BC¹⁰⁺ at a bond length of 0.4, 4dπ state: a lower bound for an excited state, by cutting at its nodes

An electron moves around two fixed nuclei on the z axis: A, of charge 6, at z = −0.2, and B, of charge 5, at z = 0.2. Its distances are a from A and b from B. In atomic units, without the constant Coulomb energy between A and B,
  H = −∇²/2 + V, with V = −6/a − 5/b.
Use the prolate spheroidal coordinates λ = 5(a + b)/2 and μ = 5(a − b)/2, and let p = λ² − μ², so that λ ≥ 1, −1 ≤ μ ≤ 1 and V = 5μ/p − 55λ/p. The eigenfunctions with angular momentum 1 about the axis can be taken to be (x + iy) times a function of λ times a function of μ. E is the energy of the one with one node in λ and one node in μ, named here by its united-atom limit. Numerically, E ≈ −3.83866 (computed). The task is to prove E ≥ −3.85 without a basis set.

With the factor x + iy taken out, 0.08p(H + 3.85) acts as the sum of
  L = −(λ² − 1)∂²/∂λ² − 4λ∂/∂λ + 0.308λ² − 4.4λ and
  M = −(1 − μ²)∂²/∂μ² + 4μ∂/∂μ + 0.4μ − 0.308μ².
Let F be L's eigenvalue with one node, and G be M's with one node. If −3.85 is replaced by a higher energy, F + G falls, because p > 0, and it vanishes at E. So the claim is that F + G ≥ 0. Numerically F ≈ −3.8397 and G ≈ 3.8698, so the two lower bounds can afford to lose 0.0301 between them.

To bound an eigenvalue with n nodes, cut the range at any n points. Vanishing there is n conditions, so by the min–max principle the eigenvalue is at least the lowest of the pieces' own lowest eigenvalues, for functions that vanish at the cuts. Nothing is lost if the cuts are at the true nodes. By Barta's inequality, a piece's lowest eigenvalue is at least the infimum of w = Lφ/φ, or Mφ/φ, for any smooth φ that is positive inside it. Take φ to be exp(−S) times a factor that vanishes at the cuts, with separate coefficients in S on each piece. Each round works on one variable, and first tries moving its cuts, if any are free to move. If there are none, or that wins back too little of the loss, it adds a term instead. The terms to try are drawn at random from a short list, with some constants sized from the computed mean of λ on its outermost piece. They are judged by the total over the pieces, since moving the cuts can share out a gain. Optimized values are only computed. The losses come from the printed numbers, as does the final percentage, which is rounded up.

A hydrogen-like 4d orbital with this energy has its radial node at r ≈ 1.08. At that distance from the axis in the midplane, λ = √(1 + 25r²), so first cut at λ = 5.5.
On 1 ≤ λ ≤ 5.5, with φ = (5.5 − λ) exp(−αλ),
  w = −α²(λ² − 1) + (4α − 4.4)λ + 0.308λ² − 2α(λ² − 1)/(5.5 − λ) + 4λ/(5.5 − λ).
The best choice is α ≈ 0.258, for which inf w ≈ −4.75.
On λ ≥ 5.5, with φ = (λ − 5.5) exp(−αλ),
  w = −α²(λ² − 1) + (4α − 4.4)λ + 0.308λ² + 2α(λ² − 1)/(λ − 5.5) − 4λ/(λ − 5.5).
The best choice is α ≈ 0.455, for which inf w ≈ −4.39.

First cut μ at the node of the united atom's spherical harmonic, μ = 0.
On −1 ≤ μ ≤ 0, with φ = −μ exp(−αμ),
  w = 2α(1 − μ²)/μ + 4 − α²(1 − μ²) + (0.4 − 4α)μ − 0.308μ².
The best choice is α ≈ 0.000, for which inf w ≈ 3.29.
On 0 ≤ μ ≤ 1, with φ = μ exp(−αμ),
  w = 2α(1 − μ²)/μ + 4 − α²(1 − μ²) + (0.4 − 4α)μ − 0.308μ².
The best choice is α ≈ 0.002, for which inf w ≈ 4.08.

Round 1. The bounds lose 0.91 on F and 0.58 on G, so work on F. An attempt to move the cut gains little. The piece whose bound is furthest below its own computed level is λ ≥ 5.5, where the best S is about 0.455λ, for which w is 10.31, −3.32, −4.14, 7.15 and 72.67 at λ = 5.8, 7.5, 10.9, 19.4 and 36.1. Try another term in S:
  term | inf w on each piece
  1/λ | −4.401, −3.684
  ln(λ) | −4.105, −3.435
  1/(10 + λ) | −4.221, −3.571
  ln(1 + λ) | −4.080, −3.529
Keep ln(λ), which has the highest total, so that S = αλ + β ln(λ).

Round 2. The bounds lose 0.27 on F and 0.58 on G, so work on G. The lowest piece is −1 ≤ μ ≤ 0. A piece's level rises as it shrinks, so adjust the cut numerically, towards equal bounds. Rounded, the new cut is at μ = −0.033, and inf w on the pieces is 3.693 and 3.700.

Round 3. The bounds lose 0.27 on F and 0.18 on G, so work on F. The lowest piece is 1 ≤ λ ≤ 5.5. A piece's level rises as it shrinks, so adjust the cut numerically, towards equal bounds. Rounded, the new cut is at λ = 5.354, and inf w on the pieces is −3.915 and −3.917.

Round 4. The bounds lose 0.077 on F and 0.18 on G, so work on G. An attempt to move the cut gains little. The piece whose bound is furthest below its own computed level is −0.033 ≤ μ ≤ 1, where the best S is about 0.0661μ, for which w is 4.00, 3.99, 3.93, 3.85 and 3.76 at μ = 0, 0.2, 0.5, 0.7 and 0.9. Try another term in S:
  term | inf w on each piece
  μ⁴ | 3.8255, 3.8365
  ln(1 + μ²) | 3.8343, 3.8470
  μ⁶ | 3.8018, 3.8113
  1/(2 − μ) | 3.8547, 3.8578
  μ² | 3.8612, 3.8768
Keep μ², which has the highest total, so that S = αμ + βμ².

Round 5. The bounds lose 0.077 on F and 0.0086 on G, so work on F. An attempt to move the cut gains little. The piece whose bound is furthest below its own computed level is 1 ≤ λ ≤ 5.354, where the best S is about 0.4936λ − 0.679 ln(λ), for which w is −3.807, −3.815, −3.915, −3.738 and −1.583 at λ = 1.2, 2.2, 3.2, 4.1 and 5. Try another term in S:
  term | inf w on each piece
  ln(1 + λ) | −3.828, −3.889
  ln(10 + λ) | −3.852, −3.901
  λ³ | −3.874, −3.917
On the unbounded piece, λ² or λ³ would send w to −∞, so neither is ever used there, and the last entry in such a row is just the old bound.
Keep ln(1 + λ), which has the highest total, so that S = αλ + β ln(λ) + γ ln(1 + λ).

Round 6. The bounds lose 0.049 on F and 0.0086 on G, so work on F. The lowest piece is λ ≥ 5.354. A piece's level rises as it shrinks, so adjust the cut numerically, towards equal bounds. Rounded, the new cut is at λ = 5.3672, and inf w on the pieces is −3.8458 and −3.8459.

The bounds are now about −3.8459 and 3.8612, whose sum is safely positive. So it is enough to prove F ≥ −3.854 and G ≥ 3.854. On each piece, try subsets of the terms, and keep the fewest that leave room for rounding. Round their coefficients one at a time, optimizing the rest again. With these rounded coefficients, each piece's inequality is one for a polynomial on an interval, and is proved by Bernstein subdivision:
  1 ≤ λ ≤ 5.3672: φ = (5.3672 − λ) exp(−S) with S = 0.562λ − 0.4 ln(λ) − 0.65 ln(1 + λ) gives w ≥ −3.854
  λ ≥ 5.3672: φ = (λ − 5.3672) exp(−S) with S = 0.5549λ − 0.569 ln(λ) − 0.4 ln(1 + λ) gives w ≥ −3.854
  −1 ≤ μ ≤ −0.033: φ = (−0.033 − μ) exp(−S) with S = 0.064μ − 0.022μ² gives w ≥ 3.854
  −0.033 ≤ μ ≤ 1: φ = (0.033 + μ) exp(−S) with S = 0.07μ − 0.022μ² gives w ≥ 3.854
Hence F + G ≥ 0, and E ≥ −3.85, which is within 0.30% of the computed E.